Saturation field of competing exchange on a 1/7-depleted honeycomb lattice, J = (1, −1, 1)

Spins 1/2 sit on an infinite honeycomb lattice with 1/7 of its sites removed. Its 2D cell has twelve sites (A1 to A6, B1 to B6), and B6(−1,0) is B6 shifted by (−1,0) cells. Each cell's 15 bonds form three symmetry classes:
class 1, J₁ = 1: A1–B1, A2–B2, A3–B3, A4–B4, A5–B6(−1,0), A6–B5 (making dimers)
class 2, J₂ = −1: A1–A2, A1–A6, A2–A3, A3–A4, A4–A5, A5–A6 (making hexagons)
class 3, J₃ = 1: B1–B4(1,−1), B2–B6, B3–B5(0,1) (making dimers)
H = Σ J Sᵢ·Sⱼ − h Σ Sᶻᵢ counts each bond once, with ħ = 1. Bound h*, the least h at which the fully polarized state is a ground state.

Bounds are rounded outwards (lower ones down, upper ones up). Gaps come from the printed bounds.

Let p₁, p₂, p₃ average the singlet projector Π = 1/4 − S·S by class, and n average ν = 1/2 − Sᶻ. A cell's energy exceeds the polarized state's by −6p₁ + 6p₂ − 3p₃ + 12hn. Since 0 ≤ Πᵢⱼ ≤ νᵢ + νⱼ, and the antiferromagnetic couplings sum to 1 at A1 and 2 at B1, h* ≤ 2.

Give a magnon, or one flipped spin, the amplitudes u = −2, −1, −2, −2, −1, −2, 6, 0, 6, 6, 6, 0 on A1, A2, A3, A4, A5, A6, B1, B2, B3, B4, B5, B6, changing sign with each step along the second axis. A bond's Π is then (Δu)²/2, and by class Σ(Δu)² is 2 × 1² + 4 × 8² = 258, 4 × 1² = 4 and 2 × 12² = 288. So h* ≥ (258 − 4 + 288)/(2 × 162) = 271/162 > 1.672.

This optimized state lies below the polarized one for h under its entry, by interval arithmetic.
state | h* ≥
one magnon, with Bloch phases (120°, −120°) per cell | 1.681
A search for compact bound states of two, three or four magnons found none that beats one magnon.

Spread the coefficients of −6p₁ + 6p₂ − 3p₃ + 12hn over a cluster to make an operator W, perhaps with added terms whose weights cancel over equivalent places. If W ≥ 0, then summing its symmetry copies shows that no state lies below the polarized one, so h* ≤ h. Here are four of 46 clusters tried with tuned weights, each the best trade-off of bound and simplicity in its size range:
I, a class-3 bond with its two neighbours and two further sites: B1, B4(1,−1), A1, A4(1,−1), A2, A5(1,−1)
II, a class-3 bond with its two neighbours and four further sites: B1, B4(1,−1), A1, A4(1,−1), A2, A5(1,−1), A6, A3(1,−1)
III, a class-3 bond with its two neighbours and six further sites: B1, B4(1,−1), A1, A4(1,−1), A2, A5(1,−1), A6, A3(1,−1), A5, A2(1,−1)
IV, a dodecagon: A1, A2, B2, B6, A5(1,0), A6(1,0), B5(1,0), B3(1,−1), A3(1,−1), A4(1,−1), B4(1,−1), B1
The table has the best h at which a search by Newton's method certified each, to 0.001, with the number of free weights in brackets.
cluster | sites | equal weights | tuned weights | added pair terms | added three-site terms | gap relative to 1.681 | seconds
I | 6 | 1.837 | 1.708 (1) | none free | none free | 1.6% | 0.8
II | 8 | 1.979 | 1.708 (3) | 1.708 (5) | none free | 1.6% | 1
III | 10 | 2.262 | 1.708 (5) | 1.708 (11) | 1.708 (15) | 1.6% | 2
IV | 12 | 1.682 | 1.682 (3) | 1.682 (7) | not run | 0.059% | 2

At h = 1.69, number the sites of IV from 1 to 12 and share out these weights evenly:
Π, class 1, total −6: −3 over 1–12, 4–5, 8–9; −3 over 2–3, 6–7, 10–11
Π, class 2, total 6: 6 over 1–2, 5–6, 9–10
Π, class 3, total −3: −3 over 3–4, 7–8, 11–12
ν, A sites, total 10.14: 5.04 over 1, 5, 9; 5.1 over 2, 6, 10
ν, B sites, total 10.14: 5.1 over 3, 7, 11; 5.04 over 4, 8, 12
With 1 to 6 flipped spins, W's lowest levels are 0.0084, 0.055, 0.13, 1.3, 2.5, 3.8, and no other sector of flipped spins goes below the least of them. Interval Cholesky factorization proves W ≥ 0.0084 outside the polarized state, where it vanishes, so h* ≤ 1.69. The table's 1.682 comes from a separate certificate at that h, with equal weights.

The best upper bound is the table's entry for IV with equal weights, whose certificate isn't printed. So 1.681 ≤ h* ≤ 1.682. The two sides are only 0.001 apart.